The mixture A₃B in a three-dimensional trap, with Coulomb forces

Three bosons A of mass 3 and one particle B of mass 2 move in ℝ³, each with p²/2m + ½mx² (ħ = ω = 1). A pair at distance r has V = 4.5/r for AA and V = 4.5/r for AB. E is the ground-state energy.

Bounds, including those on the pairs' levels, are rounded outwards (lower ones down, upper ones up). The gap and its percentage come from the printed numbers.

The total mass is 9 + 2 = 11. Post's identity makes H − 3/2 a sum of pair terms ½wp² + ½kr² + V, with k = mm′/11 and w = (m + m′)²/(11mm′). Bazley's projection certifies their levels.
pair | number | k | w | √(wk) | first order | level ≥
AA | 3 | 9/11 | 4/11 | 0.54545 | 0.8182 + 6.2189 | 4.3083
AB | 3 | 6/11 | 25/66 | 0.4545 | 0.6818 + 5.5623 | 3.7437
So E ≥ 1.5 + 3 × 4.3083 + 3 × 3.7437 = 25.6560.

The internal kinetic energy of A₃ can be reshared, since any normalized mix of pᵢ − P/N, pⱼ − P′/N′ and two species' relative momentum is conjugate to r, with P and P′ their total momenta. A share s from N bosons of total mass M gives like pairs w = 4s/M, and n unlike pairs √w = Σ√(s(N − 1)²/Mn) + √((M + M′)²/11MM′n). A gives 0.82 (was 9/11) to AA and 0.18 (was 2/11) to AB (0.35 s to optimize).
pair | w, rounded down | √(wk) | first order | level ≥
AA | 0.82 × 4/9 ≥ 0.36444 | 0.54606 | 0.8191 + 6.2155 | 4.3089
AB | [√(0.18 × 4/27) + √(11/54)]² ≥ 0.37777 | 0.4539 | 0.6809 + 5.5661 | 3.7431
Now E ≥ 1.5 + 3 × 4.3089 + 3 × 3.7431 = 25.6560.

From above take exp(−½Σar²), with a = 0.21 for AA and 0.13 for AB. A pair has ⟨r²⟩ = (3/2)R and ⟨1/r⟩ = 2/√(πR), where R is its resistance in a network of conductances a. Modes within A have stiffness 3 × 0.21 + 1 × 0.13 = 0.76. Energies are rounded up.
pair | R | (3/4)a(1/m + 1/m′) | (3/4)kR | ⟨V⟩ | all such pairs
AA | 2/0.76 ≈ 2.63158 | 0.1050 | 1.6149 | 3.1302 | 14.5503
AB | (2/3)/0.76 + 1/0.3900 ≈ 3.441296 | 0.0813 | 1.4079 | 2.7373 | 12.6795
With the centre of mass, E ≤ 28.7298.

So 25.6560 ≤ E ≤ 28.7298. The gap 3.0738 is 17% of the trial state's Σ|⟨V⟩| = 17.6, and resharing gained nothing. Gaussians of the unrounded widths overshoot the reshared levels by totals of 1.6202 for AA and 1.4533 for AB, leaving 0.0003 for the trial state's extra kinetic energy and rounding.

Scaling every V gives:
V for AB | A's share to AB | Post | reshared | upper
0.9/r | 0.18 | 11.667 | 11.667 | 12.067
18/r | 0.18 | 58.283 | 58.283 | 68.923